A parabolic quantum dot with Rashba coupling in a magnetic field

An electron in the continuum plane has H = ½π² + 4.5r² + 0.25(σ_xπ_y − σ_yπ_x), with π = p + 1.25(−y, x) for a field B = 2.5, Pauli matrices σ and ħ = m = e = 1. Enclose E, the second level with J = L_z + σ_z/2 = 3/2.

Bounds, including intermediate ones, are rounded outwards (lower ones down, upper ones up). Relative gaps and percentages come from the printed numbers.

The Fock–Darwin frequencies are Ω = √(9 + 1.5625) = 3.25 and Ω ± B/2 = 4.5 and 2. With n₊ and n₋ circular quanta, L_z = n₊ − n₋ and the energy is 3.25 + 4.5n₊ + 2n₋. The coupling raises n₊ while turning ↑ to ↓, with the squared element (0.25·4.5)²(n₊ + 1)/3.25 = (81/208)(n₊ + 1), and raises n₋ while turning ↓ to ↑, with (1/13)(n₋ + 1). The sector is a chain with energies aᵢ and bonds bᵢ from i to i + 1:
i | n₊, n₋, spin | aᵢ | bᵢ²
0 | 1, 0, ↑ | 7.75 | 81/104
1 | 2, 0, ↓ | 12.25 | 1/13
2 | 2, 1, ↑ | 14.25 | 243/208
3 | 3, 1, ↓ | 18.75 | 2/13
4 | 3, 2, ↑ | 20.75 | 81/52
5 | 4, 2, ↓ | 25.25 | 3/13
6 | 4, 3, ↑ | 27.25 | 405/208

Cutting the chain gives upper bounds. For lower bounds, Cauchy–Schwarz trades each bond b of the tail for shifts −w and −b²/w of its two sites. If the tail then stays above ε, there are at most as many levels below ε as negative pivots dᵢ = aᵢ − ε − bᵢ²/dᵢ₊₁.

Keep 3 sites, with w alternating between 0.19 and 0.019 from b₂ on. Site 3 becomes 18.75 − 0.019 − (243/208)/0.19 ≥ 12.5822, and site 4 becomes 20.75 − 0.19 − (2/13)/0.019 ≥ 12.4628. Every two sites these rise by 4.5 and 2.5. At ε = 12.3728:
  d₂ = 1.8772 − 0.19 ≈ 1.6872
  d₁ = −0.1228 − (1/13)/1.6872 ≈ −0.168392
  d₀ = −4.6228 + (81/104)/0.168392 ≈ 0.0024
With one negative pivot, E ≥ 12.3728. The plain cut at ε = 12.3773 has
  d₂ = 1.8727
  d₁ = −0.1273 − (1/13)/1.8727 ≈ −0.168376
  d₀ = −4.6273 + (81/104)/0.168376 ≈ −0.0017
With two negative pivots, E ≤ 12.3773.

Keep 5 sites, with w alternating between 0.13 and 0.016 from b₄ on. Site 5 becomes 25.25 − 0.016 − (81/52)/0.13 ≥ 13.25175147, and site 6 becomes 27.25 − 0.13 − (3/13)/0.016 ≥ 12.69692307. Every two sites these rise by 3.5 and 1.7. At ε = 12.37304050:
  d₄ = 8.3769595 − 0.13 ≈ 8.2469595
  d₃ = 6.3769595 − (2/13)/8.2469595 ≈ 6.358304606
  d₂ = 1.8769595 − (243/208)/6.358304606 ≈ 1.6932203898
  d₁ = −0.1230405 − (1/13)/1.6932203898 ≈ −0.16847054407
  d₀ = −4.6230405 + (81/104)/0.16847054407 ≈ 0.000000033
With one negative pivot, E ≥ 12.37304050. The plain cut at ε = 12.37304072 has
  d₄ = 8.37695928
  d₃ = 6.37695928 − (2/13)/8.377 ≈ 6.358594
  d₂ = 1.87695928 − (243/208)/6.358594 ≈ 1.69322853
  d₁ = −0.12304072 − (1/13)/1.69322853 ≈ −0.1684705457
  d₀ = −4.62304072 + (81/104)/0.1684705457 ≈ −0.00000023
With two negative pivots, E ≤ 12.37304072.

In exact arithmetic, with gaps relative to the oscillator energy 3.25:
sites | first w | lower | upper | relative gap | seconds
2 | 0.046 | 12.372 | 12.417 | 0.014 | 0.03
3 | 0.19 | 12.3728 | 12.3773 | 0.0014 | 0.04
4 | 0.019 | 12.373040 | 12.373055 | 4.6e-6 | 0.03
5 | 0.13 | 12.37304050 | 12.37304072 | 6.8e-8 | 0.04

The eigenstate's weights on sites 0 to 4 are about 0.0342, 0.9398, 0.0252, 7.3e-4 and 1.6e-6 (uncertified). They give ⟨σ_z⟩ ≈ −0.881. Second-order perturbation theory from site 1 gives 12.25 + (81/104)/4.5 − (1/13)/2 ≈ 12.3846, which is above the best upper bound by 0.36% of 3.25.

The lowest level at six values of J:
J | without the coupling | lower | upper
3/2 | 7.75 | 7.58270 | 7.58271
1/2 | 3.25 | 3.16484 | 3.16485
−1/2 | 3.25 | 3.21113 | 3.21114
−3/2 | 5.25 | 5.17371 | 5.17372
−5/2 | 7.25 | 7.13760 | 7.13761
−7/2 | 9.25 | 9.10266 | 9.10267
Of these, J = 1/2 is the lowest. Any other J has n₊ ≥ 2 or n₋ ≥ 4, so its quanta carry at least 8. Completing squares with a share 0.1 of that energy absorbs the coupling, and leaves at least 3.25 + 0.9·8 + min(−(9/104)/0.1, −(1/26)/0.1) ≥ 9.584, so J = 1/2 is the ground state.